Order of two Bloch levels at A in a hexagonal lattice with space group P3̄m1

A particle in the infinite continuum has H = −∇² + V, with

V = −0.2 C₁ − 0.4 C₂ + 0.1 C₃
C₁ = cos x + cos y + cos(x − y)
C₂ = cos z
C₃ = cos(x + z) + cos(y − z) + cos(x − y − z)

The coordinates are the phases bᵢ·r of the cell's reciprocal basis, so ∇² = ∂x² + ∂x∂y + ∂y² + 1.5∂z², with energies in units of ħ²b₁²/2m. Reciprocal vectors G = (h, j, l) have integer entries, and |G|² = h² + hj + j² + 1.5l².

At Bloch vector k = (0, 0, 1/2), sector A is even under (x, y, z) → (−x + y, y, z) and (y, −x + y, −z). Sector B is even under (−x + y, y, z), and odd under (−x, −x + y, −z). Bound their lowest levels, E_A and E_B, and Δ = E_B − E_A.

Bounds are rounded outwards (lower ones down, upper ones up), and each term in a sum's upper bound is rounded up. Percentages, and bounds on Δ for this V, come from the printed numbers.

Term by term V ≥ −(0.2×3 + 0.4×1 + 0.1×3) = −1.3, and subdividing the cell proves V ≥ v = −0.701.

Sector A has symmetrized waves of kinetic energy 0.375, 1.375, 1.375, …, of which five are needed.

function | kinetic energy t | mean square
f₁ = cos(z/2) | 0.375 | 1/2
f₂ = cos(x + z/2) + cos(y − z/2) + cos(x − y − z/2) | 1.375 | 3/2
f₃ = cos(x − z/2) + cos(y + z/2) + cos(x − y + z/2) | 1.375 | 3/2
f₄ = cos(3z/2) | 3.375 | 1/2
f₅ = cos(x + 3z/2) + cos(y − 3z/2) + cos(x − y − 3z/2) | 4.375 | 3/2

C₁f₁ = (1/2) f₂ + (1/2) f₃
C₂f₁ = (1/2) f₁ + (1/2) f₄
C₃f₁ = (1/2) f₂ + (1/2) f₅
Vf₁ = −0.2 f₁ − 0.05 f₂ − 0.1 f₃ − 0.2 f₄ + 0.05 f₅

So f₁ has energy θ = 0.375 − 0.2 = 0.175, and squared couplings (after normalization) w₂ = 0.05²×3 = 0.0075, w₃ = 0.1²×3 = 0.03, w₄ = 0.2² = 0.04 and w₅ = 0.05²×3 = 0.0075. Orthogonal to f₁, H ≥ t + v ≥ 1.375 − 0.701 = 0.674. By the Schur complement, any E below 0.674 with Σ w/(t + v − E) ≤ θ − E is a lower bound. At E = 0.092 the sum is 0.0375/0.582 + 0.04/2.582 + 0.0075/3.582 ≤ 0.0645 + 0.0155 + 0.0021 = 0.0821, and θ − E = 0.083, so E_A ≥ 0.092. Temple's inequality, with variance Σw = 0.085 and the second level at least 0.674, gives 0.175 − 0.085/0.499 ≥ 0.004. V averages 0.1 in f₃, so f₁ + u f₃ has energy (0.175 − 0.6 u + 4.425 u²)/(1 + 3 u²), and u = 0.076 gives E_A ≤ 0.153.

Sector B starts at t = 0.375, 1.375, 1.375, …, of which five are needed.

function | t | mean square
g₁ = sin(z/2) | 0.375 | 1/2
g₂ = sin(x + z/2) − sin(y − z/2) − sin(x − y − z/2) | 1.375 | 3/2
g₃ = sin(x − z/2) − sin(y + z/2) − sin(x − y + z/2) | 1.375 | 3/2
g₄ = sin(3z/2) | 3.375 | 1/2
g₅ = sin(x + 3z/2) − sin(y − 3z/2) − sin(x − y − 3z/2) | 4.375 | 3/2

C₁g₁ = (1/2) g₂ − (1/2) g₃
C₂g₁ = −(1/2) g₁ + (1/2) g₄
C₃g₁ = −(1/2) g₂ + (1/2) g₅
Vg₁ = 0.2 g₁ − 0.15 g₂ + 0.1 g₃ − 0.2 g₄ + 0.05 g₅

Here θ = 0.375 + 0.2 = 0.575, and w₂ = 0.15²×3 = 0.0675, w₃ = 0.1²×3 = 0.03, w₄ = 0.2² = 0.04 and w₅ = 0.05²×3 = 0.0075. E must stay below 1.375 − 0.701 = 0.674. At E = 0.29 the sum is 0.0975/0.384 + 0.04/2.384 + 0.0075/3.384 ≤ 0.254 + 0.017 + 0.003 = 0.274, and θ − E = 0.285, so E_B ≥ 0.29. Temple's inequality, with variance Σw = 0.145, gives 0.575 − 0.145/0.099 ≥ −0.89. V averages 0 in g₂, so g₁ + u g₂ has energy (0.575 − 0.9 u + 4.125 u²)/(1 + 3 u²), and u = 0.17 gives E_B ≤ 0.50.

So far 0.137 ≤ Δ ≤ 0.408, which already puts A lower. Now let P project on a sector's n functions of least kinetic energy, listed above or not. Ritz's upper bound ignores the rest. Schur's lower bound keeps the couplings to them, but lowers V to −0.701 among them. Aronszajn's lowers W = V + 0.701 ≥ 0 to WP(PWP)⁻¹PW, and also bounds the second level, which Temple's inequality needs.

sector | n | Ritz (upper) | Schur | Aronszajn | Temple | (upper − best lower)/splitting | time
A | 1 | 0.175 | 0.092 | 0.103 | 0.004 | 22% | 5 ms
A | 3 | 0.136 | 0.120 | 0.121 | 0.092 | 4.6% | 5 ms
A | 9 | 0.124120 | 0.124074 | 0.124075 | 0.123766 | 0.014% | 5 ms
A | 21 | 0.12407861 | 0.12407853 | 0.12407853 | 0.12407763 | 2.4×10⁻⁵% | 6 ms
B | 1 | 0.58 | 0.29 | 0.34 | −0.89 | 73% | 5 ms
B | 3 | 0.464 | 0.446 | 0.447 | 0.414 | 5.2% | 4 ms
B | 9 | 0.450788 | 0.450720 | 0.450721 | 0.450244 | 0.021% | 5 ms
B | 21 | 0.45072601 | 0.45072591 | 0.45072591 | 0.45072467 | 3.1×10⁻⁵% | 4 ms

Hence 0.32664730 ≤ Δ ≤ 0.32664748, and A is lower. Among all the levels at this k (uncertified), E_A is band 1 and E_B is band 2.

First-order perturbation theory gives Δ = 0.4. Second order gives 0.175 − 0.0375/1 − 0.04/3 − 0.0075/4 ≈ 0.12229 for A, which is provably too low, by about 0.55% of |Δ|. For B it gives 0.575 − 0.0975/1 − 0.04/3 − 0.0075/4 ≈ 0.46229, which is provably too high, by about 3.5% of |Δ|.

By Hellmann–Feynman, ⟨C⟩ is a level's slope in that term's amplitude. The means in the converged states are uncertified, and the last column is proved.

term | mean in f₁ | in state A | in g₁ | in state B | Δ without the term
C₁ | 0 | 0.51 | 0 | 0.89 | [0.395, 0.396]
C₂ | 1/2 | 0.55 | −1/2 | −0.44 | [−0.0733, −0.0732]
C₃ | 0 | 0.22 | 0 | −0.48 | [0.398, 0.399]

Removing C₂ reverses the order.